Intensity-dependent Rabi model with a Kerr term: can a converged truncation be trusted?

A doublet (σz = ±1, σ₊ = σ₋† = |↑⟩⟨↓|) couples to an untruncated oscillator a. In units of a's quantum,
H = a†a + 2.5σz + 0.001a†²a² + 0.48(a√(a†a) + √(a†a)a†)(σ₊ + σ₋).
Among the states that H connects to |0,↓⟩ (no quanta), the lowest level seems to settle when a few are kept. Is that plateau the sector's ground energy?

Bounds are rounded outwards (lower ones down, upper ones up). Gaps and percentages come from the printed numbers, and the percentage for the plateau is rounded up.

a√(a†a)σ₊ annihilates |0,↓⟩, and √(a†a)a†σ₊ and √(a†a)a†σ₋ alternately generate |0,↓⟩, |1,↑⟩, |2,↓⟩, |3,↑⟩, |4,↓⟩, …. In this chain d(n) = ⟨n|H|n⟩ and β(n) = ⟨n−1|H|n⟩², counting sites from 0.
|2j,↓⟩: d(2j) = 2j − 2.5 + 0.001(2j)(2j−1) = 0.004j² + 1.998j − 2.5, β(2j) = 0.2304(2j)².
|2j+1,↑⟩: d(2j+1) = (2j+1) + 2.5 + 0.001(2j+1)(2j) = 0.004j² + 2.002j + 3.5, β(2j+1) = 0.2304(2j+1)².
Thus d = −2.5, 3.5, −0.498, 5.506, 1.512, 7.52, 3.53, 9.542, … and β = 0, 0.2304, 0.9216, 2.0736, 3.6864, 5.76, 8.2944, 11.2896, ….

Cut after sites 1, 2, 3, 4, 6 and 8, the chain gives the upper bounds −2.53815733, −2.54121526, −2.54169613, −2.54176844, −2.54178518 and −2.54178593.

Further along, a flat wave of alternating sign has about this energy:
n | (d(n) + d(n+1))/2 | β(n+1) | β(n+2) | mean d minus both √β
2 | 2.504 | 2.0736 | 3.6864 | −0.856
4 | 4.516 | 5.76 | 8.2944 | −0.764
10 | 10.6 | 27.8784 | 33.1776 | −0.440
20 | 20.9 | 101.6064 | 111.5136 | 0.260
40 | 42.1 | 387.3024 | 406.4256 | 2.26
100 | 110.5 | 2350.3104 | 2397.0816 | 13.1
200 | 240.5 | 9308.3904 | 9401.2416 | 47.1
400 | 560.5 | 37048.5504 | 37233.5616 | 175

For any weight q > 0, a link can lower the energy by at most qψ(n)² + (β/q)ψ(n−1)², by a completed square. So H ≥ diag R, with R(n) = d(n) − q(n) − β(n+1)/q(n+1) and q(0) = 0. The weights q(2j) = 0.6(2j) and q(2j+1) = 0.75(2j+1) give
R(2j) = 0.004j² + 1.998j − 2.5 − 0.6(2j) − 0.3072(2j+1) = 0.004j² + 0.1836j − 2.8072,
R(2j+1) = 0.004j² + 2.002j + 3.5 − 0.75(2j+1) − 0.384(2j+2) = 0.004j² − 0.266j + 1.982.
So the lowest energy is E ≥ R(0) = −2.8072.

Now keep up to 8 sites exact. Beyond site 7, R(n) ≥ R(67) = −2.44 ≥ x = −2.5418, so there the pivots of H − x, eliminated inwards by p(n) = d(n) − x − β(n+1)/p(n+1), are at least q(n). From q(8) = 4.8, rounding down:
p(7): 12.0838 − 14.7456/4.8 → 9.0118
p(6): 6.0718 − 11.2896/9.0118 → 4.81904
p(5): 10.0618 − 8.2944/4.81904 → 8.34062
p(4): 4.0538 − 5.76/8.34062 → 3.3632
p(3): 8.0478 − 3.6864/3.3632 → 6.9517
p(2): 2.0438 − 2.0736/6.9517 → 1.74551
p(1): 6.0418 − 0.9216/1.74551 → 5.51381
p(0): 0.0418 − 0.2304/5.51381 → 0.00001
All are positive, so E ≥ −2.5418. Each row below is a separate certificate, whose pivots keep more digits than the worked ones. With S = d(0) − E ≈ 0.0418:
last site kept | lower (pivots) | upper (chain cut there) | gap/S | time
1 | −2.620 (tail) | −2.538 | 2.0 | 4 ms
2 | −2.5441 | −2.5412 | 0.069 | 4 ms
3 | −2.54184 | −2.54169 | 0.0036 | 4 ms
4 | −2.541825 | −2.541768 | 0.0014 | 4 ms
6 | −2.5417872 | −2.5417851 | 5.0e-5 | 5 ms
7 | −2.54178607 | −2.54178579 | 6.7e-6 | 4 ms
(tail): set by the least R further out.

So the plateau is the lowest level, to within 0.0004% of S. The last trial state peaks on site 0, |0,↓⟩, with ⟨a†a⟩ ≈ 0.0125 and ⟨σz⟩ ≈ −0.985 (uncertified). The first bound is short by 635% of S.